Lowest level of a quantum-well structure with 350 meV barriers

In this cross-section the outer rectangles reach to infinity. The inner columns are 5, 3 and 3 nm wide, and the inner rows, from the top, 5, 5 and 5 nm high.

  1    2    3    4    5
  6   [7]  [8]  [9]  10
 11  [12]  13  [14]  15
 16  [17]  18  [19] [20]
 21  [22]  23   24   25

Brackets mark the well material, with V = 0 and effective mass m = 0.067. Elsewhere V = 350 meV and m = 0.1. Bound the lowest level E of −∇·c∇ + V in the plane, where c = (38.1/m) meV·nm², and its binding energy below the continuum of the quantum wells. Where is the coarse lower bound's slack?

Bounds, including those on the binding energy, are rounded outwards (lower ones down, upper ones up). Gaps and binding energies come from the printed bounds.

In meV and nm, c = 568.7 in the well and 381.0 outside. Motion along any one column or row costs at least that line's one-dimensional lowest level ε.

line | well widths | ε ≥
column 1, 6, 11, 16, 21 | no well | 350
column 2, 7, 12, 17, 22 | unbounded | 0
column 3, 8, 13, 18, 23 | 5 nm | 84.8
column 4, 9, 14, 19, 24 | 15 nm | 17.1
column 5, 10, 15, 20, 25 | 5 nm | 84.8
row 1, 2, 3, 4, 5 | no well | 350
row 6, 7, 8, 9, 10 | 11 nm | 28.1
row 11, 12, 13, 14, 15 | 5 nm and 3 nm | 84.4
row 16, 17, 18, 19, 20 | 5 nm and unbounded | 0
row 21, 22, 23, 24, 25 | 5 nm | 84.8

The outermost lines put the continuum's edge between 84.889 and 84.890. With ε as the potential along the other axis, and the smaller c throughout, the adiabatic bound is E ≥ 47.5 by columns and 39.7 by rows. Hard walls around a 5 nm strip give E ≤ 568.7×π²/25 ≤ 224.6, too high to show binding.

Hersch's method gives each shared border its own number p, and adds p∫ψ² over that border to the energy on one side and −p∫ψ² on the other, which changes nothing in total. Each rectangle then separates into intervals with these Robin coefficients at their ends (c∂ψ/∂n + pψ = 0), and E is at least the lowest rectangle's level. The table gives each interval's two coefficients and its ground state, with rounded constants and coordinates measured within the rectangle, and adds up the exact levels, each rounded down.

rectangle | x ends: ground state | y ends: ground state | level ≥
1 | (open, −225): exp(0.591x) | (−225, open): exp(−0.591y) | 350 − 132.9 − 132.9 = 84.2
2 | (225, −10): sin(0.219x + 0.36) | (−330, open): exp(−0.866y) | 350 + 18.3 − 285.9 = 82.4
3 | (10, 75): cos(0.254x − 0.10) | (−335, open): exp(−0.879y) | 350 + 24.5 − 294.6 = 79.9
4 | (−75, 210): sin(0.0842(3−x) + 0.15) | (−320, open): exp(−0.840y) | 350 + 2.7 − 268.8 = 83.9
5 | (−210, open): exp(−0.551x) | (−240, open): exp(−0.630y) | 350 − 115.8 − 151.2 = 83.0
6 | (open, −330): exp(0.866x) | (−15, 225): sin(0.209(5−y) + 0.34) | 350 − 285.9 + 16.6 = 80.7
7 | (330, 30): sin(0.267x + 0.43) | (25, 330): sin(0.262(5−y) + 0.42) | 40.5 + 39.1 = 79.6
8 | (−30, 80): cos(0.142x + 0.36) | (165, 335): sin(0.347(5−y) + 0.53) | 11.4 + 68.4 = 79.8
9 | (−80, 350): sin(0.219(3−x) + 0.34) | (85, 320): sin(0.306(5−y) + 0.50) | 27.3 + 53.1 = 80.4
10 | (−350, open): exp(−0.919x) | (175, 240): sin(0.381(5−y) + 0.54) | 350 − 321.6 + 55.3 = 83.7
11 | (open, −325): exp(0.853x) | (35, 15): cos(0.156y − 0.53) | 350 − 277.3 + 9.2 = 81.9
12 | (325, 240): sin(0.370x + 0.57) | (50, −25): cos(0.0677y − 0.91) | 77.6 + 2.6 = 80.2
13 | (−240, −170): cosh(0.712(3−x) − 0.74) | (−30, −165): cosh(0.447y − 0.18) | 350 − 193.0 − 76.3 = 80.7
14 | (170, 175): cos(0.418x − 0.62) | (25, −85): cosh(0.182y + 0.25) | 99.4 − 18.9 = 80.5
15 | (−175, open): exp(−0.459x) | (−265, −175): cosh(0.702(5−y) − 0.78) | 350 − 80.4 − 187.6 = 82.0
16 | (open, −315): exp(0.827x) | (35, −35): exp(0.0919y) | 350 − 260.5 − 3.3 = 86.2
17 | (315, 310): cos(0.384x − 0.96) | (50, −50): exp(0.0879y) | 83.9 − 4.4 = 79.5
18 | (−310, −225): cosh(0.864(3−x) − 0.84) | (50, 30): cos(0.195y − 0.59) | 350 − 284.3 + 14.5 = 80.2
19 | (225, 10): cos(0.317x − 0.90) | (310, −25): sin(0.201y + 0.35) | 57.1 + 22.8 = 79.9
20 | (−10, open): exp(−0.0176x) | (320, 265): cos(0.375y − 0.98) | −0.2 + 80.0 = 79.8
21 | (open, −315): exp(0.827x) | (open, −35): exp(0.0919y) | 350 − 260.5 − 3.3 = 86.2
22 | (315, 310): cos(0.384x − 0.96) | (open, −50): exp(0.0879y) | 83.9 − 4.4 = 79.5
23 | (−310, 45): cosh(0.822(3−x) + 0.14) | (open, −50): exp(0.131y) | 350 − 257.8 − 6.6 = 85.6
24 | (−45, 5): cosh(0.202(3−x) + 0.065) | (open, −310): exp(0.814y) | 350 − 15.6 − 252.3 = 82.1
25 | (−5, open): exp(−0.0131x) | (open, −320): exp(0.840y) | 350 − 0.1 − 268.8 = 81.1

Hence E ≥ 79.5, set by rectangles 17 and 22. Subdividing tightens this. Each row below uses the optimal p on its grid for the lower bound, and Rayleigh–Ritz with piecewise biquadratic functions for the upper one. Those end in exponential tails.

parts per inner side | per open side | numbers p | lower | upper | gap/binding | time
1 | 1 | 40 | 80.12 | 84.69 | 165% | 10 ms
2 | 2 | 180 | 81.53 | 82.45 | 33% | 30 ms
4 | 4 | 760 | 81.94 | 82.16 | 7.9% | 0.1 s
8 | 8 | 3120 | 82.067 | 82.116 | 1.8% | 0.6 s
16 | 17 | 13284 | 82.100 | 82.112 | 0.43% | 4.7 s

It binds by 2.777 to 2.790 meV (the table divides by the first), where the adiabatic bound allows 37.4 and the certificate 5.4.

With undivided rectangles, the best p makes all 25 levels equal, and their Lagrange multipliers act as probabilities. On the best trial state the 25 inequalities have a total slack of 82.112 − 80.12 ≈ 2.0. The shares, uncertified, are:

rectangle | multiplier | trial probability | slack
12 | 21.0% | 22.9% | 12.6%
7 | 20.2% | 21.7% | 15.4%
17 | 9.6% | 12.4% | 1.8%
22 | 6.8% | 12.4% | 1.2%
8 | 13.1% | 11.8% | 7.1%
9 | 5.2% | 4.5% | 2.8%
13 | 2.6% | 2.8% | 22.0%
20 | 10.9% | 2.2% | 2.9%
14 | 3.1% | 1.9% | 12.8%
11 | 1.0% | 1.0% | 0.1%
18 | 0.7% | 0.9% | 2.1%
19 | 1.1% | 0.8% | 1.5%
6 | 0.6% | 0.7% | 0.1%
23 | 0.4% | 0.7% | 1.1%
21 | 0.3% | 0.7% | <0.1%
2 | 0.6% | 0.6% | 0.2%
16 | 0.5% | 0.6% | 0.1%
15 | 0.8% | 0.3% | 13.7%
10 | 0.3% | 0.3% | 1.2%
25 | 0.5% | 0.1% | 0.1%
24 | <0.1% | <0.1% | 0.8%
the other four together | 0.7% | 0.7% | 0.4%